Spectral gap of a quantum graph with 14 vertices and 22 wires

The wires are AB, AD, BI, CG, DE, DJ, FI, GH, IK, JL of length 1; AC, BL, CD, CK, EF, EH, FG, GJ, HL, IM, KM, MN of length 2. The Hamiltonian is −d²/dx², with ψ continuous and outgoing slopes that add up to zero at each vertex, so λ₁ = 0. Bound the gap λ₂. Does deleting a wire raise it or lower it?

Bounds are rounded outwards (lower ones down, upper ones up). Percentages and ratios come from the printed bounds.

Cutting MN disconnects the graph, so rearrangement compares it only with an interval of the same length 34 (Nicaise): λ₂ ≥ π²/1156 ≥ 0.00853.

From above, take ψ linear on each wire, with A = −1, B = 0, C = −1, D = −2, E = −2, F = 0, G = −2, H = −3, I = 2, J = −3, K = 3, L = −3, M = 7, N = 10.

wire | ℓ | ∫ψ′² | ∫ψ | ∫ψ²
AB | 1 | 1 | −1/2 | 1/3
AC | 2 | 0 | −2 | 2
AD | 1 | 1 | −3/2 | 7/3
BI | 1 | 4 | 1 | 4/3
BL | 2 | 9/2 | −3 | 6
CD | 2 | 1/2 | −3 | 14/3
CG | 1 | 1 | −3/2 | 7/3
CK | 2 | 8 | 2 | 14/3
DE | 1 | 0 | −2 | 4
DJ | 1 | 1 | −5/2 | 19/3
EF | 2 | 2 | −2 | 8/3
EH | 2 | 1/2 | −5 | 38/3
FG | 2 | 2 | −2 | 8/3
FI | 1 | 4 | 1 | 4/3
GH | 1 | 1 | −5/2 | 19/3
GJ | 2 | 1/2 | −5 | 38/3
HL | 2 | 0 | −6 | 18
IK | 1 | 1 | 5/2 | 19/3
IM | 2 | 25/2 | 9 | 134/3
JL | 1 | 0 | −3 | 9
KM | 2 | 8 | 10 | 158/3
MN | 2 | 9/2 | 17 | 146
all | 34 | 57 | 1 | 349

With its mean removed, λ₂ ≤ 57/(349 − 1²/34) = 646/3955 ≤ 0.1634.

On all such functions, ∫ψ′² − 0.15∫ψ² has the diagonal (2.3, 2.3, 2.15, 3.25, 1.75, 1.75, 2.7, 1.75, 3.25, 2.3, 1.75, 1.75, 1.2, 0.4) and the off-diagonals −1.025 for ℓ = 1 and −0.55 for ℓ = 2. Of its pivots 2.30, 1.84, 1.99, 2.31, 1.30, 1.52, 1.79, 0.670, 1.04, −1.70, 3.61, 2.91, 0.828, 0.035, one is negative, so these functions' gap exceeds 0.15. The rest of a general ψ vanishes at the vertices, adds its energy without a cross term, and costs at least π²/4. By Cauchy–Schwarz, 1/λ₂ ≤ 1/0.15 + 4/π², so λ₂ ≥ 0.1414. Dividing the wires into equal elements, the same two arguments give:

length | nodes | lower | upper | width/upper | time
1 | 26 | 0.1525 | 0.1550 | 1.6% | 2 ms
1/2 | 60 | 0.15284 | 0.15345 | 0.40% | 4 ms
1/4 | 128 | 0.15292 | 0.15308 | 0.10% | 10 ms
1/8 | 264 | 0.152947 | 0.152985 | 0.025% | 60 ms

On a wire of length ℓ, a solution of energy k² is fixed by its end values, which allows an exact count. The number of levels below k² is Σ⌊kℓ/π⌋ plus the number of negative Gaussian pivots of the vertex matrix with diagonal Σ cot kℓ and off-diagonals −1/sin kℓ.

Here every kℓ is below π, so only the pivots count.

k | pivots, A to N | count
0.39109 | 5.86, 4.68, 5.01, 5.84, 3.26, 3.82, 4.47, 1.55, 2.10, −8.74, 7.55, 6.79, 2.00, 2.8×10⁻⁵ | 1
0.3911 | 5.86, 4.68, 5.01, 5.83, 3.26, 3.82, 4.47, 1.55, 2.10, −8.74, 7.54, 6.79, 2.00, −4.9×10⁻⁵ | 2

The count alone gives 0.1529513 ≤ λ₂ ≤ 0.1529593, and its lower bound is 18 times the first one.

Deleting a wire removes both a connection and some length. The same count is repeated for each wire that lies on a loop.

deleted | trial ψ at its vertices | new λ₂ ≥ | new λ₂ ≤ | change of midpoint
IM | 2, 7 | 0.11233 | 0.11234 | −27%
CK | −1, 3 | 0.11592 | 0.11593 | −24%
KM | 3, 7 | 0.12937 | 0.12938 | −15%
BL | 0, −3 | 0.14228 | 0.14229 | −7.0%
BI | 0, 2 | 0.11045 | 0.11046 | −28%
EF | −2, 0 | 0.14342 | 0.14343 | −6.2%
FG | 0, −2 | 0.14512 | 0.14513 | −5.1%
FI | 0, 2 | 0.11204 | 0.11205 | −27%
AB | −1, 0 | 0.14287 | 0.14288 | −6.6%
AD | −1, −2 | 0.14916 | 0.14917 | −2.5%
CD | −1, −2 | 0.15293 | 0.15294 | −0.01%
CG | −1, −2 | 0.14548 | 0.14549 | −4.9%
DJ | −2, −3 | 0.15371 | 0.15372 | +0.50%
EH | −2, −3 | 0.15748 | 0.15749 | +3.0%
GH | −2, −3 | 0.15099 | 0.15100 | −1.3%
GJ | −2, −3 | 0.15720 | 0.15721 | +2.8%
IK | 2, 3 | 0.14622 | 0.14623 | −4.4%
AC | −1, −1 | 0.15417 | 0.15418 | +0.80%
DE | −2, −2 | 0.15495 | 0.15496 | +1.3%
HL | −3, −3 | 0.15874 | 0.15875 | +3.8%
JL | −3, −3 | 0.15553 | 0.15554 | +1.7%

Among these, the largest rise is 3.8%, for HL, and the largest fall is 28%, for BI.